The Hartree–Fock weight in HOO⁺, from energy moments

HOO⁺ lies in the yz plane, with z pointing from O to O′ and H on the +y side. It has O–H = 1.03 Å, O–O′ = 1.19 Å and ∠HOO′ = 112°. Ĥ is the Coulomb Hamiltonian of 12 electrons (4 more are frozen) in 9 orbitals: 3a′² 4a′² 5a′² 6a′² 1a″² 7a′² of Hartree–Fock (RHF) in cc-pVDZ, and the 3 virtual combinations closest to the STO-3G space. Its rounded integrals define a finite-basis problem, not the continuum one. Energies are in mEh, with totals counted from E(RHF) = −149.752 Eh. The Fock levels are 3a′ −2102 (51% on O), 4a′ −1549 (48% on O), 5a′ −1231 (47% on O), 6a′ −1147 (55% on O′), 1a″ −1063 (65% on O), 7a′ −909 (63% on O′), 2a″ −314 (65% on O′), 8a′ 49 (68% on H) and 9a′ 224. Percentages are uncertified weights of orbitals on atoms and, below, of vectors in excitations i → a of the RHF determinant (only the largest are listed).

ψ is the lowest of 1316 ¹A′ states (in Cs), with energy E₀. Bound w = |⟨Φ|ψ⟩|², for the RHF determinant Φ, from its Lanczos coefficients a_k (diagonal) and b_k, which encode its energy moments, and a sharp floor under the second level. Bounds are rounded outwards. Widths are taken from the printed bounds; other table entries, intermediate steps and diagnostics use unrounded values.

As exceptions, (V/D)², the share of the variance and the share of the slack come from the printed numbers.

The second ¹A′ level (90% 7a′² → 2a″²), rounded down, is β = 5. A verified Cholesky factorization of Ĥ − β plus a rank-one term proves that only ψ lies below it (this step needs the whole matrix, and is not timed below). So w is Φ's whole weight below 5. These are the heaviest excitations in ψ, each with the norm V and mean energy D of its part of ĤΦ, and the first-order weight (V/D)² (all uncertified):
excitation | coupling V | energy D | (V/D)² | weight in ψ
1a″² → 2a″² | 204 | 811 | 0.063 | 0.036
6a′ 1a″ → 2a″ 9a′ | 229 | 1487 | 0.024 | 0.011
1a″ → 2a″ | 0 | – | 0 | 0.0061
7a′² → 2a″² | 27 | 153 | 0.031 | 0.0058
5a′ 1a″ → 2a″ 9a′ | 140 | 1519 | 0.0085 | 0.0036

Their V² make up 38% of the variance, b₁² = 548.66². With a₁ = 0, Cantelli's inequality gives w ≥ 5²/(5² + 548.66²) ≈ 8.3×10⁻⁵. Next, a₂ = 2376.76, so the Ritz values are 1188.38 ∓ √(1188.38² + 548.66²) = −120.54 and 2497.30. As E₀ is below the first, averaging (Ĥ − 2497.30)² in Φ gives w ≤ (548.66² + 2497.30²)/2617.84² ≈ 0.954 (Gauss). For the other side, the pivots of the Lanczos matrix minus β start from d₁ = −5, with d₂ = 2376.76 − 5 + 548.66²/5 = 62577.3. Closing the chain with a* = β + b₂²/d₂ = 5 + 1072.68²/62577.3 = 23.4 makes β an eigenvalue, with the levels −488.3, 5 and 2883.5 (Gauss–Radau) and the lowest eigenvector (1, −0.8900, 1.8658). No spectrum with these moments has less weight below β (Chebyshev–Markov–Stieltjes), so w ≥ 1/(1 + 0.8900² + 1.8658²) ≈ 0.189.

Repeating this for 10 steps (15 ms to find a_k and b_k), the lowest levels also enclose E₀ (Lehmann, Ritz). The last column uses the uncertified w = 0.90233:
k | a_k | b_k | d_k | a* | E₀ ≥ | E₀ ≤ | w ≥ | w ≤ | width/(1 − w)
1 | 0 | 549 | −5 | −60200 | −60204.9 | 0 | 0 | 1 | 10
2 | 2377 | 1073 | 62577 | 23 | −488.4 | −120.5 | 0.189 | 0.954 | 7.8
3 | 3233 | 1673 | 3209 | 877 | −224.1 | −138.4 | 0.519 | 0.935 | 4.3
4 | 3747 | 1990 | 2870 | 1386 | −175.0 | −144.1 | 0.715 | 0.924 | 2.1
5 | 3934 | 1944 | 2549 | 1488 | −160.1 | −146.9 | 0.808 | 0.917 | 1.1
6 | 4052 | 1881 | 2565 | 1385 | −154.0 | −148.2 | 0.857 | 0.911 | 0.55
7 | 3787 | 1912 | 2402 | 1528 | −151.6 | −148.9 | 0.879 | 0.908 | 0.30
8 | 4314 | 2136 | 2786 | 1642 | −150.5 | −149.1 | 0.891 | 0.907 | 0.16
9 | 4251 | 2243 | 2609 | 1933 | −149.95 | −149.31 | 0.8968 | 0.9052 | 0.086
10 | 4396 | 2211 | 2463 | 1991 | −149.75 | −149.39 | 0.8995 | 0.9045 | 0.051

At k = 3, 92% of the slack is in the lower bound, whose spectrum puts 0.43 at 5. The true second level has 0.0039, and the heaviest excited levels have 0.012 at 291 (55% 1a″ → 2a″), 0.0042 at 604 (36% 1a″² → 2a″²) and 0.0061 at 629 (37% 5a′ 6a′ → 2a″²), uncertified. Lowering β to −72 or −119 would leave w ≥ 0.187 or 0.011. Knowing E₀ = −149.55 would give Eckart's w ≥ 5/154.55 ≈ 0.032, and Gordon's w ≤ 1/(1 + (149.55/548.66)²) ≈ 0.931, and then [0.758, 0.917] at k = 2, [0.853, 0.910] at k = 3 and [0.880, 0.907] at k = 4.

Varying O–O′, with new orbitals each time:
O–O′ | b₁ | a₂ | b₂ | β | w ≥ (Cantelli) | w at k = 2 | w later | heaviest excitation
1.00 Å | 536 | 3009 | 1312 | 101 | 0.034 | [0.399, 0.972] | [0.9359, 0.9399] at k = 9 | 2.0% 1a″² → 2a″²
1.19 Å | 549 | 2377 | 1073 | 5 | 8×10⁻⁵ | [0.189, 0.954] | [0.8995, 0.9045] at k = 10 | 3.6% 1a″² → 2a″²
1.40 Å | 541 | 1932 | 1018 | −74 | none | [0.036, 0.937] | [0.7861, 0.7889] at k = 13 | 5.6% 1a″ → 2a″
1.60 Å | 421 | 1615 | 894 | −119 | none | [0, 0.944] | [0.3784, 0.3822] at k = 16 | 29% 1a″ → 2a″
1.90 Å | 346 | 1596 | 730 | −175 | none | [0, 0.959] | [0.0524, 0.0609] at k = 20 | 53% 1a″ 7a′ → 8a′ 2a″

So w falls at each step from 1.00 Å to 1.90 Å.